Casimir bounds for a Heisenberg magnet on a triangle with three tails

Site i has spin sᵢ and spin vector Sᵢ (ħ = 1). Enclose the lowest eigenvalue E₀ of
  (a) H = 4S₁·S₂ + 3S₁·S₃ + 3S₁·S₄ + 3S₂·S₃ + 3S₂·S₅ + 3S₃·S₆, with spin 1/2 on sites 1, 2 and 3; 1 on sites 4, 5 and 6
  (b) H = S₁·S₂ + S₁·S₃ + S₁·S₄ + S₂·S₃ + S₂·S₅ + S₃·S₆, with spin 2 on sites 1, 2 and 3; 3/2 on sites 4, 5 and 6

Bounds are rounded outwards (lower ones down, upper ones up). Percentages come from the rounded numbers as printed.

(a) Giving each term its own lowest eigenvalue, E₀ ≥ −33/2. Larger blocks can do better, and the addition of angular momenta solves some of them.

If the spins of two groups of sites add up to p ≥ q, the scalar product of their spin vectors is at least −q(p + 1). Allowing stars (a site with some of its neighbours), write H as the sum of the left sides in
  S₁·S₄ ≥ −(1/2)·2 = −1
  S₂·S₅ ≥ −1
  2S₃·S₆ ≥ −2·(1/2)·2 = −2
  2S₁·(S₂ + S₃ + S₄) ≥ −2·(1/2)·3 = −3
  2S₂·(S₁ + S₃ + S₅) ≥ −3
  S₃·(S₁ + S₂ + S₆) ≥ −(1/2)·3 = −3/2
The shared terms add up: 1 + 2 = 3 for S₁·S₄, S₂·S₅; 2 + 1 = 3 for S₃·S₆, S₁·S₃, S₂·S₃; 2 + 2 = 4 for S₁·S₂. So E₀ ≥ −23/2 = −11.5. Allowing fully connected groups gains nothing.

For an upper bound, take the state with
  S₃ + S₄ (spin 3/2) and S₁ + S₆ (spin 3/2) coupled to spin 0, with scalar product −15/4
  S₅ and S₂ coupled to spin 1/2 up, with scalar product −1 and ⟨S₂ᶻ⟩ = −1/6, ⟨S₅ᶻ⟩ = 2/3
The moments follow from a rule: if spins p and q are coupled to total spin S with Sᶻ = S, the first has the mean z component [S(S+1) + p(p+1) − q(q+1)]/(2S + 2). In a group of sites at its largest spin p, Sᵢ acts as sᵢ/p times the group's spin, and an inner bond gives sᵢsⱼ. A bond between separate factors of the state gives ⟨Sᵢᶻ⟩⟨Sⱼᶻ⟩. This gives ⟨H⟩ = 3·(−5/12) + 3·(−5/6) + 3·(−1) + 3·(−5/6) = −37/4 = −9.25.

Hence −11.5 ≤ E₀ ≤ −9.25, a gap of 24% of the trial energy's depth below the spectrum's mean (at 0). Numerically (uncertified) E₀ ≈ −10.0070, so the lower bound has 66% of the slack.

(b) Term by term, E₀ ≥ −63/2.

Allowing stars, write H as the sum of the left sides in
  (1/2)S₁·S₄ ≥ −(1/2)·(3/2)·3 = −9/4
  (1/2)S₂·S₅ ≥ −9/4
  (1/2)S₃·S₆ ≥ −9/4
  (1/2)S₁·(S₂ + S₃ + S₄) ≥ −(1/2)·2·(13/2) = −13/2
  (1/2)S₂·(S₁ + S₃ + S₅) ≥ −13/2
  (1/2)S₃·(S₁ + S₂ + S₆) ≥ −13/2
Here 1/2 + 1/2 = 1 for S₁·S₄, S₂·S₅, S₃·S₆, S₁·S₂, S₁·S₃, S₂·S₃. So E₀ ≥ −105/4 = −26.25.

Over all pairs of a group with total spin S, Σ Sᵢ·Sⱼ = [S(S+1) − Σ sᵢ(sᵢ+1)]/2. Allowing fully connected groups, write H as the sum of the left sides in
  S₁·S₄ ≥ −(3/2)·3 = −9/2
  S₂·S₅ ≥ −9/2
  S₃·S₆ ≥ −9/2
  S₁·S₂ + S₁·S₃ + S₂·S₃ ≥ (0 − 3·6)/2 = −9
So E₀ ≥ −45/2 = −22.5.

For an upper bound, take the state with
  S₃ + S₄ (spin 7/2) and S₁ + S₆ (spin 7/2) coupled to spin 0, with scalar product −63/4
  S₅ and S₂ coupled to spin 1/2 up, with scalar product −9/2 and ⟨S₂ᶻ⟩ = 1, ⟨S₅ᶻ⟩ = −1/2
This gives ⟨H⟩ = −36/7 − 27/7 − 9/2 − 27/7 = −243/14 ≤ −17.3571.

Hence −22.5 ≤ E₀ ≤ −17.3571, a gap of 30% of the trial energy's depth below the spectrum's mean (at 0). Numerically E₀ ≈ −19.4011, so the lower bound has 60% of the slack.